A moment hierarchy for spins 1/2 on a tube of 6 stacked pentagons

All 30 sites have spin s = 1/2. H = Σ J Sᵢ·Sⱼ over 55 bonds:
J = 1 on the path 1–2–…–5, the path 6–7–…–10, the path 11–12–…–15, the path 16–17–…–20, the path 21–22–…–25, the path 26–27–…–30, 1–5, 1–6, 2–7, 3–8, 4–9, 5–10, 6–10, 6–11, 7–12, 8–13, 9–14, 10–15, 11–15, 11–16, 12–17, 13–18, 14–19, 15–20, 16–20, 16–21, 17–22, 18–23, 19–24, 20–25, 21–25, 21–26, 22–27, 23–28, 24–29, 25–30, 26–30
It has 1.1×10⁹ states and 20 site symmetries. Enclose its ground-state energy E₀.

Bounds are rounded outwards (lower ones down, upper ones up). Gaps and percentages come from the printed bounds.

Luttinger–Tisza. As a matrix, J + diag(μ) ⪰ 0 for μ = 2.62 on {1…5,26…30} and 3.62 on {6…25}. Then H + ½Σ μSᵢ² is a sum of squares, and E₀ ≥ −½Σ μ s(s+1) = −½(10×2.62×0.75 + 20×3.62×0.75) ≥ −36.975. With s² instead, unentangled states have ⟨H⟩ ≥ −12.325.

Or split H into solvable pieces and their symmetry images, and add up the minima. S(A) sums the spins on the sites A:
  0.5 S₆·S(1,7,10,11) ≥ −0.5×(1/2)×(2 + 1) = −0.75 [10 images]
  0.5 S₁₁·S(6,12,15,16) ≥ −0.5×(1/2)×(2 + 1) = −0.75 [10 images]
  0.5 S₁·S(2,5,6) ≥ −0.5×(1/2)×(3/2 + 1) = −0.625 [10 images]
Pairs in several pieces get their full J: 2×0.5 = 1 on 1–2, 1–6, 6–7, 6–11, 11–12, 11–16 (and pairs equivalent by symmetry). So E₀ ≥ −10×0.75 − 10×0.75 − 10×0.625 = −21.25. Luttinger–Tisza's optimum would make 0.5 S₆·S(1,7,10,11) ≈ −1.36, below its minimum.

Singlets on 1–6, 2–7, 3–8, 4–9, 5–10, 11–16, 12–17, 13–18, 14–19, 15–20, 21–26, 22–27, 23–28, 24–29, 25–30 give E₀ ≤ −15×0.75 = −11.25.

Matrix-product states of spin 0 keeping 10, 30, 100 and 300 multiplets (15 s) certify E₀ ≤ −18.033, −18.249, −18.267 and −18.267. From below, minimize ⟨H⟩ over moments that obey ⟨O†O⟩ ≥ 0 for O in a growing span of operators, and two commutator conditions that any ground state meets. Quadratics are Sᵢ·Sⱼ, Sᵢ×Sⱼ and the symmetric traceless tensors SᵢᵃSⱼᵇ. Gaps are relative to the best trial energy, −18.267:
  the identity and the 30 spins, which is Luttinger–Tisza with the best μ (33 moments, <0.1 s): E₀ ≥ −36.953, gap 102%
  + quadratics on the 55 bonds (285 moments, 0.2 s): E₀ ≥ −19.566, gap 7.1%
  + quadratics on 155 pairs within distance 2 (1548 moments, 4 s): E₀ ≥ −19.261, gap 5.4%
  + ⟨[H, Sᵢ·Sⱼ×Sₖ]⟩ = 0 on connected sites (1548 moments, 3 s): E₀ ≥ −19.257, gap 5.4%
  + ⟨[O†, [H, O]]⟩ ≥ 0 on bonds (1548 moments, 4 s): E₀ ≥ −19.158, gap 4.9%
So −0.6386 ≤ E₀/30 ≤ −0.6089. Entanglement gains at least −12.325 + 18.267 = 5.942, and the enclosure's width, 0.891, is 15% of that.

The quadratics gain 17.692 in reaching −19.261. That bound falls to −19.340 (under 1% of the gain lost) without Sᵢ·Sⱼ, falls to −19.758 (3% of the gain lost) without Sᵢ×Sⱼ and falls to −19.278 (under 1% of the gain lost) without the tensors.

Uncertified mean ⟨Sᵢ·Sⱼ⟩ in the last relaxation (trial state in brackets), for 125 of the 435 pairs:
  distance 1: −0.350 (−0.319) on 10 pairs like 1–2, −0.412 (−0.446) on 10 pairs like 1–6, −0.308 (−0.282) on 10 pairs like 6–7, −0.337 (−0.290) on 10 pairs like 6–11, −0.327 (−0.289) on 10 pairs like 11–12, −0.363 (−0.402) on 5 pairs like 11–16
  distance 2: 0.071 (0.067) on 10 pairs like 1–3
  distance 3: −0.073 (−0.067) on 20 pairs like 1–8
  distance 4: 0.064 (0.043) on 20 pairs like 1–13
  distance 5: −0.058 (−0.041) on 20 pairs like 1–18
The pieces' gap of 16% arises as the trial state's unrounded correlations give 0.5 S₆·S(1,7,10,11) ≈ −0.65 against −0.75, 0.5 S₁₁·S(6,12,15,16) ≈ −0.63 against −0.75 and 0.5 S₁·S(2,5,6) ≈ −0.54 against −0.625.

With ⟨H⟩ at most the trial energy, quadratics and commutators certify that in any ground state ⟨Sᵢ·Sⱼ⟩, averaged over the 10 pairs like 6–7, is in [−0.364, −0.178], out of [−0.75, 0.25]. Likewise S(S+1) ≤ 11.9, so the total spin is at most 2.